Testing the harmonic approximation for a cosh-type well on the line

(a) A particle on the line has H = −d²/dx² + V with V = 2 cosh⁴x + cosh²x (ħ²/2m = 1). E₀ is its lowest energy. Let C be the estimate of E₀ from the harmonic approximation at the minimum of V. Prove or refute the claim E₀ ≥ C.
(b) As in (a), with V = 2 cosh⁴x + 2 cosh²x.

Bounds are rounded outwards (lower ones down, upper ones up), and in the proof C is rounded towards E₀. Gaps and percentages come from the rounded numbers as printed.

(a) The ground state has no node, so work among even states. Put y = sech²x ∈ (0, 1], so that y′ = −2y tanh x, tanh²x = 1 − y and V = 2/y² + 1/y.

V is least at x = 0, where V ≈ 3 + 5x², a 1-dimensional oscillator. So C = 3 + √5 < 5.237.

For real W(x), integrating ‖ψ′ + Wψ‖² by parts gives H = A†A + U, with A = d/dx + W and U = V + W′ − W². As A†A ≥ 0, E₀ ≥ inf U, and a number lies under U if the difference can be written with no negative term. With W = (a/y + b) tanh x, U = (2 − a²)/y² + (a² − 2ab + 2a + 1)/y + 2ab − b² − a + (b² + b)y, and inf U is largest near a = 1.41 and b = 1.29. For W = (4/(3y) + 4/3) tanh x,
  W′ = 8/(3y) − 4/3 + 4y/3 and W² = 16/(9y²) + 16/(9y) − 16/9 − 16y/9
  U = 2/(9y²) + 17/(9y) + 4/9 + 28y/9
  y²(U − 28/5) = 2/9 + 17y/9 − 232y²/45 + 28y³/9 = (y − 7/8)²(13/45 + 28y/9) + 1/960 + y/80 ≥ 0
so E₀ ≥ 28/5 = 5.6. That exceeds C, so the claim is true here.

Upper bound. The mean energy of any trial state is at least E₀. The state ψ = (sech x)^a has ⟨yⁿ⁺¹⟩/⟨yⁿ⟩ = 2(a + n)/(2a + 2n + 1), and kinetic energy a²/(2a + 1). So ⟨H⟩ = a²/(2a + 1) + (2a − 1)(2a − 3)/(2(a − 1)(a − 2)) + (2a − 1)/(2(a − 1)), which has a minimum near a = 3.98, and a = 4 gives E₀ ≤ 16/9 + 35/12 + 7/6 = 211/36 < 5.862.

A more flexible state does better. Take ψ = (1 − 2y/3)φ with φ = (sech x)^(11/2), so that ψ′/φ = (5y − 11/2) tanh x. Averaging over the normalized φ², ⟨yⁿ⁺¹⟩/⟨yⁿ⟩ = (2n + 11)/(2(n + 6)), so ⟨1/y²⟩ = 80/63, ⟨1/y⟩ = 10/9, ⟨y⟩ = 11/12, ⟨y²⟩ = 143/168 and ⟨y³⟩ = 715/896. Then
  norm = ⟨1 − 4y/3 + 4y²/9⟩ = 1 − 11/9 + 143/378 = 59/378
  kinetic = ⟨121/4 − 341y/4 + 80y² − 25y³⟩ = 121/4 − 3751/48 + 1430/21 − 17875/896 = 671/2688
  potential = ⟨2/y² − 5/(3y) − 4/9 + 4y/9⟩ = 160/63 − 50/27 − 4/9 + 11/27 = 41/63
and E₀ ≤ (671/2688 + 41/63)/(59/378) = 21783/3776 < 5.769.

So 5.600 ≤ E₀ ≤ 5.769, a gap of 6.2% of the zero-point energy (2.74). Numerically (uncertified) E₀ ≈ 5.7402. On the same scale the lower bound misses it by 5.1%, and the upper bounds 5.862 and 5.769 by 4.4% and 1.1%. C ≈ 5.2361 lies below the numerical E₀ by 18% of that scale.

(b) Put y = sech²x ∈ (0, 1], so that y′ = −2y tanh x, tanh²x = 1 − y and V = 2/y² + 2/y.

V is least at x = 0, where V ≈ 4 + 6x², a 1-dimensional oscillator. So C = 4 + √6 < 6.450.

With W = (a/y + b) tanh x, U = (2 − a²)/y² + (a² − 2ab + 2a + 2)/y + 2ab − b² − a + (b² + b)y, and inf U is largest near a = 1.41 and b = 1.47. For W = (7/(5y) + 7/5) tanh x,
  W′ = 14/(5y) − 7/5 + 7y/5 and W² = 49/(25y²) + 49/(25y) − 49/25 − 49y/25
  U = 1/(25y²) + 71/(25y) + 14/25 + 84y/25
  y²(U − 203/30) = 1/25 + 71y/25 − 931y²/150 + 84y³/25 = (84/25)y(y − 133/144)² + (1/25 − 227y/8640) ≥ 0
so E₀ ≥ 203/30 > 6.766. That exceeds C, so the claim is true here.

Upper bound. The state ψ = (sech x)^a has ⟨yⁿ⁺¹⟩/⟨yⁿ⟩ = 2(a + n)/(2a + 2n + 1), and kinetic energy a²/(2a + 1). So ⟨H⟩ = a²/(2a + 1) + (2a − 1)(2a − 3)/(2(a − 1)(a − 2)) + (2a − 1)/(a − 1), which has a minimum near a = 4.11, and a = 4 gives E₀ ≤ 16/9 + 35/12 + 7/3 = 253/36 < 7.028.

A more flexible state does better. Take ψ = (1 − 2y/3)φ with φ = sech⁶x, so that ψ′/φ = (16y/3 − 6) tanh x. Averaging over the normalized φ², ⟨yⁿ⁺¹⟩/⟨yⁿ⟩ = 2(n + 6)/(2n + 13), so ⟨1/y²⟩ = 99/80, ⟨1/y⟩ = 11/10, ⟨y⟩ = 12/13, ⟨y²⟩ = 56/65 and ⟨y³⟩ = 896/1105. Then
  norm = ⟨1 − 4y/3 + 4y²/9⟩ = 1 − 16/13 + 224/585 = 89/585
  kinetic = ⟨36 − 100y + 832y²/9 − 256y³/9⟩ = 36 − 1200/13 + 3584/45 − 229376/9945 = 2708/9945
  potential = ⟨2/y² − 2/(3y) − 16/9 + 8y/9⟩ = 99/40 − 11/15 − 16/9 + 32/39 = 3671/4680
and E₀ ≤ (2708/9945 + 3671/4680)/(89/585) = 84071/12104 < 6.946.

So 6.766 ≤ E₀ ≤ 6.946, a gap of 6.2% of the zero-point energy (2.92). Numerically (uncertified) E₀ ≈ 6.9183. On the same scale the lower bound misses it by 5.2%, and the upper bounds 7.028 and 6.946 by 3.8% and 0.95%. C ≈ 6.4495 lies below the numerical E₀ by 16% of that scale.